A dilute three-dimensional Bose gas with four repulsive steps

Spinless bosons fill space, with ħ = mass = 1 and a pair potential v(r) that is 100 up to r = 0.1, 36 up to r = 0.8, 2.25 up to r = 0.9, 1 up to r = 1 and 0 beyond. We bound the ground-state energy per particle, e, in the thermodynamic limit, at the densities n = 0.00002, n = 2×10⁻⁷, n = 2×10⁻¹⁰ and n = 5×10⁻¹⁴.

Bounds on e are rounded outwards (lower ones down, upper ones up), and the gaps between them come from the printed numbers. Each k² is rounded down.

Solve ∇²f = vf outwards, with sinh(κr)/r and cosh(κr)/r, κ = √v: κ = 10 gives f′/f = 3.130 at r = 0.1, κ = 6 gives f′/f = 4.751 at r = 0.8, κ = 1.5 gives f′/f = 2.790 at r = 0.9 and κ = 1 gives f′/f = 1.8806 at r = 1. Matching 1 − a/r gives the scattering length a = 1.8806/2.8806 = 0.65285. Energies marked * are in units of the dilute limit, 2πna. The mean field would give e* ≤ 9.832.

Dyson's lemma. If −∇²f + vf = k²f has f > 0 and f′ ≥ 0 up to R, then integrating along rays in the other particles' Voronoi cells gives H ≥ k²X/2, where X counts the particles with a neighbour within R. The others form a packing, so their share is at most √2/(nR³) (Hales), and e ≥ k²(1 − share)/2.

From above, take such an f with f′(b) just above 0, scaled to 1 from b on. Its product over pairs has e = (n/2)∫g(v − ½∇²ln f) (Jackson–Feenberg). The bracket is nonnegative, and as f ≤ 1 the pair distribution obeys g ≤ f²/(1 − h)², with h = n∫(1 − f²). So e ≤ e₂/(1 − h)², where e₂ = (n/2)∫(f′² + vf²).

Quantity | n = 0.00002 | n = 2×10⁻⁷ | n = 2×10⁻¹⁰ | n = 5×10⁻¹⁴
na³ | 5.57×10⁻⁶ | 5.57×10⁻⁸ | 5.57×10⁻¹¹ | 1.39×10⁻¹⁴
R | 51 | 230 | 2600 | 41000
k² | 0.0000151 | 1.61×10⁻⁷ | 1.11×10⁻¹⁰ | 2.84×10⁻¹⁴
packed share | 0.533 | 0.5812 | 0.402 | 0.410
e* ≥ | 0.0429 | 0.0410 | 0.0404 | 0.0408
b | 20 | 80 | 800 | 15000
h | 0.01338 | 0.00211 | 0.000210 | 0.0000185
e₂* | 1.04048 | 1.0099 | 1.0010 | 1.00005
e* ≤ | 1.0689 | 1.0142 | 1.0015 | 1.0001

Cells (Lieb–Yngvason). In Neumann cells of side ℓ, keep a share η of the kinetic energy, with gap Δ = ηπ²/(2ℓ²), and turn the rest into UX, with U = (1 − η)k²/2. In the constant state |0⟩ of p particles, let q be the chance that a pair is within R, and q₀ ≤ 1 its value without walls. Then ⟨X⟩ ≥ x = p(q/q₀)(1 − (1 − q₀)^(p−1)), and counting pairs gives ⟨X²⟩/⟨X⟩ ≤ w = min(p, p(p − 1)q[2 + (p − 2)(4q₀ + (p − 3)q)]/x). Since X ≥ X|0⟩⟨0|X/⟨X⟩, the cell's energy Eₚ is at least the smaller root of E² − (Δ + Uw)E + ΔUx, and E₁ = 0. If Eₚ ≥ μp − c up to a p at which Eₚ ≥ μp, superadditivity extends that to all p, and e ≥ μ − c/(nℓ³). The tables show a few p, and their x, w and Eₚ* use unrounded inputs.

n = 0.00002: ℓ = 48, R = 20, k² = 0.000259 and η = 0.27 give Δ* = 7.05, U* = 1.15 and q = 0.1802. Take μ* = 0.3376.
p | 2 | 4 | 6
x | 0.3604 | 1.573 | 2.981
w | 2.000 | 4.000 | 6.000
Eₚ* | 0.3242 | 1.225 | 2.029
Eₚ* − μ*p | −0.351 | −0.1254 | 0.0034
The worst of all p ≤ 6 is p = 2, so e* ≥ 0.3376 − 0.351/2.21184, which certifies 0.178.

n = 2×10⁻⁷: ℓ = 270, R = 73, k² = 0.00000511 and η = 0.29 give Δ* = 23.9, U* = 2.21 and q = 0.05985. Take μ* = 0.5497.
p | 2 | 3 | 10 | 16
x | 0.1197 | 0.3443 | 3.908 | 8.403
w | 2.000 | 2.432 | 10.00 | 16.00
Eₚ* | 0.2252 | 0.6353 | 5.044 | 8.804
Eₚ* − μ*p | −0.8742 | −1.0138 | −0.453 | 0.0088
The worst of all p ≤ 16 is p = 3, so e* ≥ 0.5497 − 1.0138/3.9366, which certifies 0.292.

n = 2×10⁻¹⁰: ℓ = 3600, R = 550, k² = 1.17×10⁻⁸ and η = 0.18 give Δ* = 83.5, U* = 5.85 and q = 0.01250. Take μ* = 0.9873.
p | 2 | 4 | 9 | 18 | 27
x | 0.02500 | 0.1478 | 0.8544 | 3.401 | 7.317
w | 2.000 | 2.177 | 3.101 | 6.700 | 13.19
Eₚ* | 0.1284 | 0.7558 | 4.286 | 15.49 | 26.68
Eₚ* − μ*p | −1.8462 | −3.1934 | −4.5997 | −2.2814 | 0.0229
The worst of all p ≤ 27 is p = 9, so e* ≥ 0.9873 − 4.5997/9.3312, which certifies 0.494.

n = 5×10⁻¹⁴: ℓ = 82000, R = 7200, k² = 5.24×10⁻¹² and η = 0.085 give Δ* = 304, U* = 11.7 and q = 0.002564. Take μ* = 1.380.
p | 2 | 13 | 27 | 57 | 86
x | 0.005128 | 0.3938 | 1.737 | 7.577 | 16.67
w | 2.000 | 2.445 | 3.959 | 11.06 | 23.41
Eₚ* | 0.05567 | 4.262 | 18.61 | 75.20 | 133.4
Eₚ* − μ*p | −2.70433 | −13.678 | −18.65 | −3.46 | 14.72
The worst of all p ≤ 86 is p = 27, so e* ≥ 1.380 − 18.65/27.5684, which certifies 0.703.

Result | n = 0.00002 | n = 2×10⁻⁷ | n = 2×10⁻¹⁰ | n = 5×10⁻¹⁴
e* ≥, cells reoptimized for Temple's Ux(Δ − Uw)/(Δ − Ux) | 0.159 | 0.259 | 0.476 | 0.698
best gap/upper bound | 83% | 71% | 51% | 30%